Six-state clock model on the maple-leaf lattice, with J₁, J₁′, J₁″ and J₂′

The infinite maple-leaf lattice consists of the integer points (x, y) with x + 3y not divisible by 7, with metric R² = x² + xy + y². Each site has an angle φ that is a multiple of 60°, and H = Σ 2J cos(φᵢ − φⱼ), counting each pair once, with couplings labelled by symmetry class.

class | R² | example | pairs per site
1 | 1 | (1,0) to (2,0) | 1
1′ | 1 | (1,0) to (0,1) | 1
1″ | 1 | (0,1) to (1,1) | 1/2
2′ | 3 | (2,0) to (0,1) | 1

Bound the ground-state energy per site, E₀, for (J₁, J₁′, J₁″, J₂′) = (2, 1, 1, 1), (−20, −15, 12, 11), (3, 1, −2, −1) and (4, 4, 3, −2).

With spatial averages C = ⟨2cos(φᵢ − φⱼ)⟩, the energy per site is E = J₁C₁ + J₁′C₁′ + (1/2)J₁″C₁″ + J₂′C₂′. An inequality that holds in every state of a small cluster can be averaged over all the cluster's symmetry images. That makes it a linear constraint on these moments in any configuration, periodic or not. Below, a, b, c, … are the values on a cluster's sites, in order, and brackets give the classes of their pairs. Each step adds a constraint that the last optimum violates, and minimizes E again. The steps were picked from a wider search, with the final certificate known.

For (2, 1, 1, 1), E = 2C₁ + C₁′ + (1/2)C₁″ + C₂′. Term by term, E ≥ −9 at the moments (C₁, C₁′, C₁″, C₂′) = (−2, −2, −2, −2).
On the equilateral triangle a (1,0), b (2,0), c (1,1) [all pairs in class 1], with [ab] for 2cos(a − b), [ab] + [ac] + [bc] ≥ −3 in all 6³ states, so L₁ = 1 + C₁ ≥ 0. It was −1 at the last optimum; now linear programming gives E ≥ −7 at (−1, −2, −2, −2).
On the triangle a (2,0), b (0,1), c (1,1) [ac in class 1; bc in 1″; ab in 2′], 2[ab] + [ac] + [bc] ≥ −4 in all 6³ states, so L₂ = 4 + C₁ + C₁″ + 2C₂′ ≥ 0. It was −3; now E ≥ −11/2 at (−1, −2, −2, −1/2).
On (1,0), (0,1), (1,1) [ac in 1; ab in 1′; bc in 1″], 2[ab] + [ac] + [bc] ≥ −4 in all 6³ states, so L₃ = 4 + C₁ + 2C₁′ + C₁″ ≥ 0. It was −3, but (−1, −2, 1, −2) still reaches −11/2.
On (1,0), (2,0), (0,1) [ab in 1; ac in 1′; bc in 2′], [ab] + [ac] + 2[bc] ≥ −4 in all 6³ states, so L₄ = 4 + C₁ + C₁′ + 2C₂′ ≥ 0. It was −3; now E ≥ −9/2 at (−1, −1, −1, −1).
On the rhombus a (1,0), b (2,0), c (0,1), d (1,1) [ab, ad, bd in 1; ac in 1′; cd in 1″; bc in 2′], 2[ab] + 2[ac] + [ad] + 2[bc] + [bd] + [cd] ≥ −6 in all 6⁴ states, so L₅ = 6 + 4C₁ + 2C₁′ + C₁″ + 2C₂′ ≥ 0. It was −3; now E ≥ −3 at (−1, −2, 1, 1/2).
The certificate is E + 3 = (1/2)L₅, in which no term is negative. From above, a search of periodic cells suggests φ = 240° where 2x − y ≡ 3, 4 mod 7; φ = 120° for 2, 5; otherwise φ = 0° (6-site cell). Per cell 2cos(φᵢ − φⱼ) sums to −6 over 6, −6 over 6, 6 over 3 and −6 over 6 pairs, and the moments are (−1, −1, 2, −1), so E₀ = −3.
Relative to the ordering energy (a uniformly random configuration’s energy minus this one’s), 3, the gap went 200%, 133%, 83%, 83%, 50%, 0, and dropping one constraint reopens it to 50% (L₅).

For (−20, −15, 12, 11), E = −20C₁ − 15C₁′ + 6C₁″ + 11C₂′. With L₁ to L₅, E ≥ −104 at (2, 2, −2, −2).
On the sites of L₄, −2[ab] − [ac] + [bc] ≥ −4 in all 6³ states, so L₆ = 4 − 2C₁ − C₁′ + C₂′ ≥ 0. It was −4; now E ≥ −316/5 at (2/5, 2, −2, −6/5).
On the sites of L₄, −[ab] − 2[ac] + [bc] ≥ −4 in all 6³ states, so L₇ = 4 − C₁ − 2C₁′ + C₂′ ≥ 0. It was −8/5; now E ≥ −60 at (2, 2, −2, 2).
On the sites of L₃, −[ab] − 2[ac] + [bc] ≥ −4 in all 6³ states, so L₈ = 4 − 2C₁ − C₁′ + C₁″ ≥ 0. It was −4; now E ≥ −276/5 at (4/5, 4/5, −8/5, −8/5).
On the sites of L₄, −[ab] − [ac] + 2[bc] ≥ −4 in all 6³ states, so L₉ = 4 − C₁ − C₁′ + 2C₂′ ≥ 0. It was −4/5; now E ≥ −52 at (1, 1, −1, −1).
On the sites of L₅, −5[ab] − 6[ac] − 5[ad] + 4[bc] + 3[bd] + 4[cd] ≥ −18 in all 6⁴ states, so L₁₀ = 18 − 7C₁ − 6C₁′ + 4C₁″ + 4C₂′ ≥ 0. It was −3; now E ≥ −524/11 at (14/11, 14/11, −2/11, −2/11).
On the sites of L₅, −5[ab] − 7[ac] − 3[ad] + 3[bc] + [bd] + 2[cd] ≥ −18 in all 6⁴ states, so L₁₁ = 18 − 7C₁ − 7C₁′ + 2C₁″ + 3C₂′ ≥ 0. It was −8/11; now E ≥ −428/9 at (10/9, 10/9, −2/9, −2/3).
The certificate is E + 428/9 = (38/9)L₆ + (2/3)L₇ + (13/9)L₁₀ + (1/9)L₁₁. Take φ = 300° where x − 11y ≡ 1, 2, 19, 20, 25, 38 mod 42; φ = 240° for 12, 13, 18, 31, 36, 37; φ = 180° for 5, 6, 11, 24, 29, 30; φ = 120° for 4, 17, 22, 23, 40, 41; φ = 60° for 10, 15, 16, 33, 34, 39; otherwise φ = 0° (36-site cell). Per cell 2cos(φᵢ − φⱼ) sums to 48 over 36, 36 over 36, −6 over 18 and −12 over 36 pairs, and the moments are (4/3, 1, −1/3, −1/3), so −428/9 ≤ E₀ ≤ −142/3. The gap, (2/3)·(1/3) = 2/9, comes from L₇ = 1/3. The search did not close it.
Relative to the ordering energy, 142/3, the gap went 120%, 34%, 27%, 17%, 9.9%, 0.64%, 0.47%, and dropping one constraint widens it to 9.9% (L₆), 0.85% (L₇), 8.0% (L₁₀) or 0.64% (L₁₁). The simpler choice of φ = 300° where 2x − y ≡ 2, 12 mod 14; φ = 240° for 10, 13; φ = 180° for 8, 11; φ = 120° for 5, 9; φ = 60° for 3, 6; otherwise φ = 0° (12-site cell) has moments (4/3, 1/3, −2/3, −1), so the certificate's nonzero terms are L₇ = 1 and L₁₁ = 2, and it lies (2/3)·1 + (1/9)·2 = 8/9 above the lower bound.

For (3, 1, −2, −1), E = 3C₁ + C₁′ − C₁″ − C₂′. With L₁ to L₁₁, E ≥ −9 at (−1, −2, 2, 2).
On the sites of L₂, −[ab] + [ac] − 2[bc] ≥ −4 in all 6³ states, so L₁₂ = 4 + C₁ − 2C₁″ − C₂′ ≥ 0. It was −3; now E ≥ −29/4 at (−1, −7/4, 1/2, 2).
On the sites of L₂, −2[ab] + [ac] − [bc] ≥ −4 in all 6³ states, so L₁₃ = 4 + C₁ − C₁″ − 2C₂′ ≥ 0. It was −3/2; now E ≥ −7 at (−1, −2, 1, 1).
The certificate is E + 7 = (7/3)L₁ + (1/3)L₁₂ + (1/3)L₁₃ + (2 + C₁′). Take φ = 300° where x − 4y ≡ 1, 4, 16 mod 21; φ = 240° for 10, 13, 19; φ = 180° for 2, 8, 11; φ = 120° for 5, 17, 20; φ = 60° for 9, 15, 18; otherwise φ = 0° (18-site cell). Per cell 2cos(φᵢ − φⱼ) sums to −18 over 18, −36 over 18, 9 over 9 and 18 over 18 pairs, which matches the optimum, so E₀ = −7.
Relative to the ordering energy, 7, the gap went 29%, 3.6%, 0, and dropping one constraint reopens it to 6.5% (L₁), 7.1% (L₁₂) or 3.6% (L₁₃). For general couplings the multipliers are (6J₁ + J₁″ + 2J₂′)/6 on L₁, (J₂′ − J₁″)/3 on L₁₂, (J₁″ − 4J₂′)/6 on L₁₃ and J₁′ on (2 + C₁′). Varying J₁′ alone, the proof holds for J₁′ ≥ 0.

For (4, 4, 3, −2), E = 4C₁ + 4C₁′ + (3/2)C₁″ − 2C₂′. With L₁ to L₁₃, E ≥ −27/2 at (−1, −1, −1, 2).
The certificate is E + 27/2 = (3/2)L₁ + 2L₃ + (1/2)L₁₃ + (2 − C₂′). Take φ = 300° where x − y ≡ 0 mod 3; φ = 180° for 1; otherwise φ = 60° (18-site cell). Per cell 2cos(φᵢ − φⱼ) sums to −18 over 18, −18 over 18, −9 over 9 and 36 over 18 pairs, which matches the optimum, so E₀ = −27/2.
Relative to the ordering energy, 27/2, dropping one constraint reopens the gap to 11% (L₁), 41% (L₃) or 5.6% (L₁₃). As C₁″ = −1 + L₁ − L₁₃ + 2(2 − C₂′), any configuration within ε of E₀ has −1 − 2ε ≤ C₁″ ≤ −1 + 2ε.

The searches whose results were kept took 0.3 s.